Is the CCSD density matrix that of any state? Carbonyl sulfide (OCS) with O–C–S at 120°, (12e, 10o)

The model geometry is linear, with these bond lengths in Å: C–O 1.16; C–S 1.56. From there the angle O–C–S is set to 120°. H is the Coulomb Hamiltonian of 12 electrons in the 10 natural orbitals of a ¹A′ CASSCF/def2-SVP solution, with 9 inner orbitals (8 a′, 1 a″) kept full. This finite model is defined by its integrals in double precision, and its lower bounds say nothing about the continuum.

Orbitals (Cs labels; main atomic weights):
1 (a′): σ(C–O, C–S); S 3p 48%, C 2p 17%, C 2s 16%
2 (a′): σ(C–O); O 2p 50%, C 2p 22%
3 (a″): π(C–S); S 3p 61%, C 2p 33%
4 (a′): in-plane π(C–S); S 3p 45%, C 2p 26%
5 (a″): mixed π; O 2p 72%, S 3p 20%
6 (a′): in-plane π(C–O); O 2p 66%, S 3p 16%
7 (a′): in-plane π*(C–O, C–S); C 2p 42%, O 2p 26%, S 3p 20%
8 (a″): π*(C–O, C–S); C 2p 58%, O 2p 22%
9 (a′): σ*(C–O, C–S); C 2s 33%, S 3p 30%, C 2p 13%
10 (a′): σ*(C–O, C–S); C 2p 44%, O 2p 15%, S 3p 13%, non-valence 10%

The determinant Φ with occupations |2222220000⟩ lies at −509.9389 hartree. E is H's lowest singlet eigenvalue, in millihartree (mEh) from there, and −E will be called the correlation energy. Which positivity conditions do the CCSD moments break, and does that take the CCSD energy below E?

Energy bounds are rounded outwards (lower ones down, upper ones up), and the Hartree–Fock, MP2, CCSD and CCSD(T) energies towards E. The bounds' gaps, and the percentages that follow, come from the printed numbers.

⟨H⟩ is linear in the one- and two-electron density matrices (the moments), so its minimum under conditions that every state obeys is a lower bound, here certified in interval arithmetic. The minimizing moments are called the optimum. With annihilators a, occupations n = a†a and their total N, ⟨B†B⟩ ≥ 0 for any linear combination B of monomials aa (D), a†a† (Q) or a†a (G). For aaa (T1) or a†aa (T2), the three-electron terms cancel in ⟨B†B + BB†⟩ ≥ 0. The moments are spin-invariant, and obey the sum rules ⟨X(N − 12)⟩ = ⟨XS_z⟩ = 0 for X = 1 or a†a.

Full CI (7,028 ¹A′ functions) gives a state Ψ with the leading weights |2222220000⟩ 0.897, |2222111100⟩ 0.020, |2222202000⟩ 0.016, |2222020200⟩ 0.0082, |2220222000⟩ 0.0070, |2211221100⟩ 0.0061. Ψ proves E ≤ −174.502 and is numerically exact, so a lower bound's gap to that is its own slack. MP2, CCSD (iterated from the CISD amplitudes) and CCSD(T) are floating-point values for the same H, on the restricted Hartree–Fock solution that Φ relaxes to. Its HOMO–LUMO gap is 0.48 hartree. In mEh from Φ, it lies at −2.853, MP2 at −164.956, CCSD at −164.927 and CCSD(T) at −173.378.

The CCSD moments are symmetrized matrix elements between its left (Λ) and right states. They obey the sum rules and give its energy, but since the two states differ, squares need not be positive. Like the optima, they are uncertified. In this selection, n with no arrow counts both spins, and S is an orbital's spin.
rounded mean of | Ψ | CCSD | DQG+T1+T2 | DQG
n₁ | 1.988 | 1.989 | 1.987 | 1.982
n₂ | 1.978 | 1.981 | 1.978 | 1.973
n₃ | 1.976 | 1.982 | 1.975 | 1.967
n₄ | 1.959 | 1.966 | 1.958 | 1.948
n₅ | 1.950 | 1.962 | 1.949 | 1.937
n₆ | 1.930 | 1.944 | 1.928 | 1.914
n₇ | 0.102 | 0.079 | 0.104 | 0.139
n₈ | 0.073 | 0.055 | 0.076 | 0.085
n₉ | 0.022 | 0.021 | 0.023 | 0.029
n₁₀ | 0.021 | 0.020 | 0.021 | 0.026
a†₇↑a†₇↓a₆↓a₆↑ | −0.126 | −0.118 | −0.127 | −0.146
a†₈↑a†₈↓a₅↓a₅↑ | −0.092 | −0.085 | −0.093 | −0.110
a†₇↑a†₇↓a₄↓a₄↑ | −0.083 | −0.076 | −0.083 | −0.103
S₅·S₈ | −0.020 | −0.015 | −0.019 | −0.018
S₆·S₇ | −0.018 | −0.014 | −0.018 | −0.015

An eigenvalue is the least value of a condition's mean square over B with coefficients of norm 1. For the CCSD moments:
condition | eigenvalue | its operator B
D | −0.00008 | 0.69 a₁₀↓a₁₀↑ + 0.33 a₉↓a₇↑ − 0.33 a₉↑a₇↓ + 0.31 a₁₀↓a₇↑ − 0.31 a₁₀↑a₇↓ + …
Q | −0.00023 | 0.72 a†₆↑a†₆↓ − 0.52 a†₅↑a†₅↓ − 0.26 a†₃↑a†₃↓ + 0.18 a†₄↑a†₄↓ + 0.13 a†₁↑a†₄↓ + …
G | −0.00015 | 0.50 a†₆↑a₈↑ − 0.50 a†₆↓a₈↓ − 0.44 a†₅↑a₇↑ + 0.44 a†₅↓a₇↓ + 0.14 a†₃↑a₇↑ + …
T1 | −0.00001 | 0.69 a₈↓a₈↑a₃↑ + 0.29 a₈↓a₇↑a₄↑ − 0.25 a₈↓a₈↑a₅↑ + 0.22 a₉↑a₈↓a₁↑ + 0.17 a₁₀↑a₈↓a₂↑ + …
T2 | −0.00035 | 0.36 n₇↓a₇↑ − 0.29 a†₅↑a₈↑a₆↑ − 0.26 n₆↑a₇↑ + 0.25 n₈↑a₇↑ + 0.23 n₈↓a₇↑ + …

CCSD violates Q, for example on orbitals 3 [π(C–S)], 4 [in-plane π(C–S)], 5 [mixed π], 6 [in-plane π(C–O)], 7 [in-plane π*(C–O, C–S)] and 8 [π*(C–O, C–S)]. Take B₁ = a†₇↑a†₈↑, B₂ = a†₅↑a†₆↑ and B₃ = a†₃↑a†₄↑.
rounded mean of | Ψ | CCSD
B₁†B₁ = (1−n₇↑)(1−n₈↑) = 1 − n₇↑ − n₈↑ + n₇↑n₈↑ | 0.92105 | 0.93644
B₂†B₂ = (1−n₅↑)(1−n₆↑) = 1 − n₅↑ − n₆↑ + n₅↑n₆↑ | 0.00530 | 0.00264
B₃†B₃ = (1−n₃↑)(1−n₄↑) = 1 − n₃↑ − n₄↑ + n₃↑n₄↑ | 0.00188 | 0.00110
B₁†B₂ = a₈↑a₇↑a†₅↑a†₆↑ = a†₅↑a†₆↑a₈↑a₇↑ | −0.05955 | −0.05001
B₁†B₃ = a₈↑a₇↑a†₃↑a†₄↑ = a†₃↑a†₄↑a₈↑a₇↑ | 0.03019 | 0.02597
B₂†B₃ = a₆↑a₅↑a†₃↑a†₄↑ = a†₃↑a†₄↑a₆↑a₅↑ | −0.00150 | −0.00117
For B = B₁ + 14B₂ − 6B₃, the last column gives ⟨B†B⟩ = 0.93644 + 196×0.00264 + 36×0.00110 − 28×0.05001 − 12×0.02597 + 168×0.00117 = −0.02188, against 0.24985 in Ψ.

CCSD violates G, for example on orbitals 5 [mixed π], 6 [in-plane π(C–O)], 7 [in-plane π*(C–O, C–S)] and 8 [π*(C–O, C–S)]. Take B₁ = a†₈↑a₆↓, B₂ = a†₆↑a₈↓ and B₃ = a†₅↑a₇↓.
rounded mean of | Ψ | CCSD
B₁†B₁ = n₆↓(1−n₈↑) = n₆↓ − n₆↓n₈↑ | 0.93706 | 0.94961
B₂†B₂ = (1−n₆↑)n₈↓ = n₈↓ − n₆↑n₈↓ | 0.00866 | 0.00527
B₃†B₃ = (1−n₅↑)n₇↓ = n₇↓ − n₅↑n₇↓ | 0.00851 | 0.00503
B₁†B₂ = a†₆↓a₈↑a†₆↑a₈↓ = −a†₆↑a†₆↓a₈↓a₈↑ | 0.01080 | 0.01124
B₁†B₃ = a†₆↓a₈↑a†₅↑a₇↓ = a†₅↑a†₆↓a₈↑a₇↓ | −0.07666 | −0.06821
B₂†B₃ = a†₈↓a₆↑a†₅↑a₇↓ = −a†₅↑a†₈↓a₇↓a₆↑ | −0.00181 | −0.00179
For B = B₁ + 3B₂ + 14B₃, the last column gives ⟨B†B⟩ = 0.94961 + 9×0.00527 + 196×0.00503 + 6×0.01124 − 28×0.06821 − 84×0.00179 = −0.00988, against 0.44924 in Ψ.

The lower bounds L are:
conditions | L | gap over −E | seconds
DQ | −1159.164 | 564% | 1.2
DQG | −198.858 | 14% | 1.7
DQG+T1 | −189.067 | 8.3% | 4.2
DQG+T1+T2 | −175.820 | 0.76% | 43
Each comes with an identity ⟨H⟩ − L = a sum of squares, which holds for any moments that obey the sum rules. Split by condition, the certificates found give, in mEh:
certificate | moments | D | Q | G | T1 | T2 | rounding | ⟨H⟩ − L
DQ | Ψ | 242.292 | 742.369 | – | – | – | 0.001 | 984.662
DQ | CCSD | 236.801 | 757.436 | – | – | – | 0.000 | 994.237
DQG | Ψ | 1.407 | 5.471 | 17.477 | – | – | 0.001 | 24.356
DQG | CCSD | 1.297 | 6.003 | 26.631 | – | – | 0.000 | 33.931
DQG+T1 | Ψ | 0.212 | 1.923 | 5.794 | 6.635 | – | 0.001 | 14.565
DQG+T1 | CCSD | 0.196 | 2.269 | 15.277 | 6.399 | – | −0.001 | 24.140
DQG+T1+T2 | Ψ | 0.000 | 0.055 | 0.291 | 0.000 | 0.971 | 0.001 | 1.318
DQG+T1+T2 | CCSD | 0.000 | 0.250 | 2.023 | 0.000 | 8.620 | 0.000 | 10.893

CCSD is at least 9.575 mEh above E (about 5.5% of −E), although no state has its moments. CCSD(T) is at least 1.124 mEh above E (about 0.64% of −E). MP2 is at least 9.546 mEh above E (about 5.5% of −E).